Density-matrix bounds for H₂AlBH as the Al–B bond stretches, (3e, 5o)

The model geometry is planar C2v, with these bond lengths in Å: Al–B 2.04; B–H1 1.20; Al–H2, Al–H3 1.59. Angles: Al–B–H1 180°, H2–Al–B 119°. From there Al–B is set to r = 1.7, 2.04, 2.4, 3, 3.5, 4.1 and 5.1 Å, the pieces moving rigidly. At each point H is the Coulomb Hamiltonian of 3 electrons in the 5 natural orbitals of a ²B₁ CASSCF/cc-pVDZ solution, with 9 inner orbitals (6 a₁, 1 b₁, 2 b₂) kept full. The orbitals are instead those of ²A₁ at 4.1 and 5.1 Å. This finite model is defined by its integrals in double precision, and its lower bounds say nothing about the continuum.

Orbitals at 2.04 Å (C2v labels; main atomic weights; outer means beyond the valence shells):
1 (a₁): σ(Al–B); B 2s 37%, B 2p 27%, Al 3p 25%
2 (b₁): π(Al–B); B 2p 77%, Al 3p 21%
3 (b₂): mixed; B 2p 68%, non-valence 21%
4 (a₁): σ*(Al–B); Al 3s 30%, Al 3p 27%, B 2s 20%
5 (b₁): partly outer B p

E(r) is H's lowest doublet eigenvalue, in millihartree (mEh) from −268.246 hartree. The correlation energy will mean its depth below Φ, the high-spin determinant of these orbitals with most weight in that state. How do the lower bounds hold up along this path, and what do they prove about its shape?

Energy bounds are rounded outwards (lower ones down, upper ones up). The gaps and percentages that follow come from the printed numbers, and are rounded up where marked ≤.

⟨H⟩ is linear in the one- and two-electron density matrices (the moments), so its minimum under conditions that every state obeys is a lower bound, here certified in interval arithmetic. The minimizing moments are called the optimum. With annihilators a, occupations n = a†a and their total N, ⟨B†B⟩ ≥ 0 for any linear combination B of monomials aa (D), a†a† (Q) or a†a (G). For aaa (T1) or a†aa (T2), the three-electron terms cancel in ⟨B†B + BB†⟩ ≥ 0. With S_z = S = 1/2, the sum rules are ⟨X(N↑ − 2)⟩ = ⟨X(N↓ − 1)⟩ = ⟨XS₊⟩ = 0 for X = 1 or a†a.

Full CI gives the trial state Ψ, which is numerically exact, so the gaps below are the lower bounds' own slack.
r | state | natural occupations | weight of Φ | correlation energy | E ≤
1.7 Å | ²B₁ | 1.95 1.00 0.03 0.01 0.01 | 0.97 | 27.3 | 25.482
2.04 Å | ²B₁ | 1.95 0.99 0.03 0.02 0.01 | 0.97 | 27.5 | −27.714
2.4 Å | ²B₁ | 1.94 0.99 0.03 0.02 0.01 | 0.96 | 31.6 | −11.465
3 Å | ²B₁ | 1.88 0.98 0.10 0.02 0.02 | 0.92 | 42.8 | 46.012
3.5 Å | ²B₁ | 1.73 0.98 0.26 0.02 0.01 | 0.82 | 60.3 | 82.996
4.1 Å | ²A₁ | 1.85 1.00 0.08 0.07 0.00 | 0.92 | 40.0 | 61.463
5.1 Å | ²A₁ | 1.85 1.00 0.07 0.07 0.00 | 0.93 | 39.5 | 58.377

Lower bounds, with each gap as a share of the correlation energy:
r | DQ | DQG | DQG+T1 | DQG+T1+T2
1.7 Å | 10.17 (56%) | 25.388 (0.34%) | 25.418 (0.23%) | 25.481 (≤ 0.0037%)
2.04 Å | −45.32 (64%) | −27.881 (0.61%) | −27.786 (0.26%) | −27.715 (≤ 0.0037%)
2.4 Å | −34.0 (71%) | −11.759 (0.93%) | −11.535 (0.22%) | −11.466 (≤ 0.0032%)
3 Å | 16.9 (68%) | 45.512 (1.2%) | 45.896 (0.27%) | 46.011 (≤ 0.0024%)
3.5 Å | 53.9 (48%) | 82.644 (0.58%) | 82.848 (0.25%) | 82.995 (≤ 0.0017%)
4.1 Å | 58.95 (6.3%) | 61.447 (0.040%) | 61.460 (0.0075%) | 61.462 (≤ 0.0025%)
5.1 Å | 56.919 (3.7%) | 58.372 (0.013%) | 58.375 (≤ 0.0051%) | 58.376 (≤ 0.0026%)
mean seconds | 0.08 | 0.2 | 0.3 | 0.7

Next is the DQG optimum, uncertified. An eigenvalue is the least value of a condition's mean square over B with coefficients of norm 1 (– if above −10⁻⁵).
r | DQG gap | largest difference from Ψ's occupations | T1 eigenvalue | T2 eigenvalue | gap closed by T1
1.7 Å | 0.094 | 0.0003 | −0.00016 | −0.00034 | 32%
2.04 Å | 0.167 | 0.0006 | −0.00020 | −0.00028 | 57%
2.4 Å | 0.294 | 0.0012 | −0.00097 | −0.0013 | 76%
3 Å | 0.500 | 0.0029 | −0.0021 | −0.0031 | 77%
3.5 Å | 0.352 | 0.0056 | −0.0022 | −0.0036 | 58%
4.1 Å | 0.016 | 0.0001 | −0.00006 | −0.00009 | 81%
5.1 Å | 0.005 | < 0.0001 | −0.00001 | −0.00002 | 60%

At 2.04 Å, Ψ has the leading weights |21000⟩ 0.973, |01200⟩ 0.013, |10011⟩ 0.0070 (digits are occupations of that point's natural orbitals, in order). The DQG optimum violates T2, for example on orbitals 1 [σ(Al–B)], 2 [π(Al–B)], 4 [σ*(Al–B)] and 5 [partly outer B p]. Take B₁ = a†₄↓a₂↑a₁↑, B₂ = a†₁↓a₅↑a₁↑ and B₃ = a†₄↓a₅↑a₄↑ (braces are anticommutators).
rounded mean of | Ψ | DQG
{B₁†, B₁} = n₁↑n₂↑(1−n₄↓) + (1−n₁↑)(1−n₂↑)n₄↓ = n₄↓ + n₁↑n₂↑ − n₁↑n₄↓ − n₂↑n₄↓ | 0.97286 | 0.97265
{B₂†, B₂} = n₁↑(1−n₁↓)n₅↑ + (1−n₁↑)n₁↓(1−n₅↑) | 0.00465 | 0.00480
{B₃†, B₃} = n₄↑(1−n₄↓)n₅↑ + (1−n₄↑)n₄↓(1−n₅↑) | 0.00179 | 0.00180
{B₁†, B₂} = −[n₁↑ + (1−n₁↑)]a†₁↓a†₂↑a₅↑a₄↓ = −a†₁↓a†₂↑a₅↑a₄↓ | −0.06665 | −0.06821
{B₁†, B₃} = [(1−n₄↓) + n₄↓]a†₁↑a†₂↑a₅↑a₄↑ = a†₁↑a†₂↑a₅↑a₄↑ | 0.04053 | 0.04168
{B₂†, B₃} = [n₅↑ + (1−n₅↑)]a†₁↑a†₄↓a₄↑a₁↓ = a†₁↑a†₄↓a₄↑a₁↓ | −0.00269 | −0.00273
For B = B₁ + 8B₂ − 8B₃, the last column gives ⟨B†B + BB†⟩ = 0.97265 + 64×0.00480 + 64×0.00180 − 16×0.06821 − 16×0.04168 + 128×0.00273 = −0.01375, against 0.01446 in Ψ. Alone, this 3×3 block gives E ≥ −27.816, closing 39% of the gap.

That optimum also violates T1, for example on orbitals 1 [σ(Al–B)], 2 [π(Al–B)], 4 [σ*(Al–B)] and 5 [partly outer B p]. Take B₁ = a₅↑a₄↓a₄↑, B₂ = a₄↑a₂↑a₁↓ and B₃ = a₄↓a₂↑a₁↑.
rounded mean of | Ψ | DQG
{B₁†, B₁} = n₄↑n₄↓n₅↑ + (1−n₄↑)(1−n₄↓)(1−n₅↑) = 1 − n₄↑ − n₄↓ − n₅↑ + n₄↑n₄↓ + n₄↑n₅↑ + n₄↓n₅↑ | 0.98630 | 0.98617
{B₂†, B₂} = n₁↓n₂↑n₄↑ + (1−n₁↓)(1−n₂↑)(1−n₄↑) | 0.00466 | 0.00483
{B₃†, B₃} = n₁↑n₂↑n₄↓ + (1−n₁↑)(1−n₂↑)(1−n₄↓) | 0.00180 | 0.00186
{B₁†, B₂} = [n₄↑ + (1−n₄↑)]a†₄↓a†₅↑a₂↑a₁↓ = a†₄↓a†₅↑a₂↑a₁↓ | 0.06665 | 0.06821
{B₁†, B₃} = −[n₄↓ + (1−n₄↓)]a†₄↑a†₅↑a₂↑a₁↑ = −a†₄↑a†₅↑a₂↑a₁↑ | −0.04053 | −0.04168
{B₂†, B₃} = [n₂↑ + (1−n₂↑)]a†₁↓a†₄↑a₄↓a₁↑ = a†₁↓a†₄↑a₄↓a₁↑ | −0.00269 | −0.00273
For B = B₁ − 9B₂ + 9B₃, the last column gives ⟨B†B + BB†⟩ = 0.98617 + 81×0.00483 + 81×0.00186 − 18×0.06821 − 18×0.04168 + 162×0.00273 = −0.00770, against 0.01610 in Ψ. Alone, this 3×3 block gives E ≥ −27.878, closing 1.8% of the gap.

At 3 Å, where the DQG gap is largest in mEh, Ψ has the leading weights |21000⟩ 0.920, |01200⟩ 0.030, |11100⟩ 0.021. The DQG optimum violates T2, for example on orbitals 1 [σ(Al–B)], 2 [B 2pπ], 3 [σ*(Al–B)] and 4 [π*(Al–B)]. Take B₁ = a†₃↓a₂↑a₁↑, B₂ = a†₁↓a₄↑a₁↑ and B₃ = a†₃↓a₄↑a₃↑.
rounded mean of | Ψ | DQG
{B₁†, B₁} = n₁↑n₂↑(1−n₃↓) + (1−n₁↑)(1−n₂↑)n₃↓ = n₃↓ + n₁↑n₂↑ − n₁↑n₃↓ − n₂↑n₃↓ | 0.9209 | 0.9207
{B₂†, B₂} = n₁↑(1−n₁↓)n₄↑ + (1−n₁↑)n₁↓(1−n₄↑) | 0.0145 | 0.0143
{B₃†, B₃} = n₃↑(1−n₃↓)n₄↑ + (1−n₃↑)n₃↓(1−n₄↑) | 0.0075 | 0.0081
{B₁†, B₂} = −[n₁↑ + (1−n₁↑)]a†₁↓a†₂↑a₄↑a₃↓ = −a†₁↓a†₂↑a₄↑a₃↓ | −0.1054 | −0.1091
{B₁†, B₃} = [(1−n₃↓) + n₃↓]a†₁↑a†₂↑a₄↑a₃↑ = a†₁↑a†₂↑a₄↑a₃↑ | 0.0548 | 0.0645
{B₂†, B₃} = [n₄↑ + (1−n₄↑)]a†₁↑a†₃↓a₃↑a₁↓ = a†₁↑a†₃↓a₃↑a₁↓ | −0.0030 | −0.0035
For B = B₁ + 5B₂ − 4B₃, the last column gives ⟨B†B + BB†⟩ = 0.9207 + 25×0.0143 + 16×0.0081 − 10×0.1091 − 8×0.0645 + 40×0.0035 = −0.0592, against 0.0310 in Ψ. Alone, this 3×3 block gives E ≥ 45.672, closing 32% of the gap.

That optimum also violates T1, for example on orbitals 1 [σ(Al–B)], 2 [B 2pπ], 3 [σ*(Al–B)], 4 [π*(Al–B)] and 5 [B 2p]. Take B₁ = a₅↓a₅↑a₃↑, B₂ = a₄↑a₂↑a₁↓ and B₃ = a₃↑a₁↓a₁↑, with {B₁†, B₂} = 0.
rounded mean of | Ψ | DQG
{B₁†, B₁} = n₃↑n₅↑n₅↓ + (1−n₃↑)(1−n₅↑)(1−n₅↓) = 1 − n₃↑ − n₅↑ − n₅↓ + n₃↑n₅↑ + n₃↑n₅↓ + n₅↑n₅↓ | 0.93701 | 0.93742
{B₂†, B₂} = n₁↓n₂↑n₄↑ + (1−n₁↓)(1−n₂↑)(1−n₄↑) | 0.01608 | 0.01571
{B₃†, B₃} = n₁↑n₁↓n₃↑ + (1−n₁↑)(1−n₁↓)(1−n₃↑) | 0.01047 | 0.00966
{B₁†, B₃} = [n₃↑ + (1−n₃↑)]a†₅↑a†₅↓a₁↓a₁↑ = a†₅↑a†₅↓a₁↓a₁↑ | −0.09151 | −0.09325
{B₂†, B₃} = −[n₁↓ + (1−n₁↓)]a†₂↑a†₄↑a₃↑a₁↑ = −a†₂↑a†₄↑a₃↑a₁↑ | −0.00408 | −0.00362
For B = B₁ + 2B₂ + 9B₃, the last column gives ⟨B†B + BB†⟩ = 0.93742 + 4×0.01571 + 81×0.00966 − 18×0.09325 − 36×0.00362 = −0.02610, against 0.05534 in Ψ. Alone, this 3×3 block gives E ≥ 45.520, closing 1.6% of the gap.

One point's lower bound and another's upper bound enclose E(5.1 Å) − E(2.04 Å), which the trial energies put at 86.091.
conditions | at least | at most | width over that
DQG | 58.372 − (−27.714) = 86.086 | 58.377 − (−27.881) = 86.258 | 0.20%
DQG+T1 | 58.375 − (−27.714) = 86.089 | 58.377 − (−27.786) = 86.163 | 0.086%
DQG+T1+T2 | 58.376 − (−27.714) = 86.09 | 58.377 − (−27.715) = 86.092 | 0.0023%
DQG proves that 2.04 Å is the lowest of these points in this orbital space, whereas DQ cannot rule out 2.4 Å.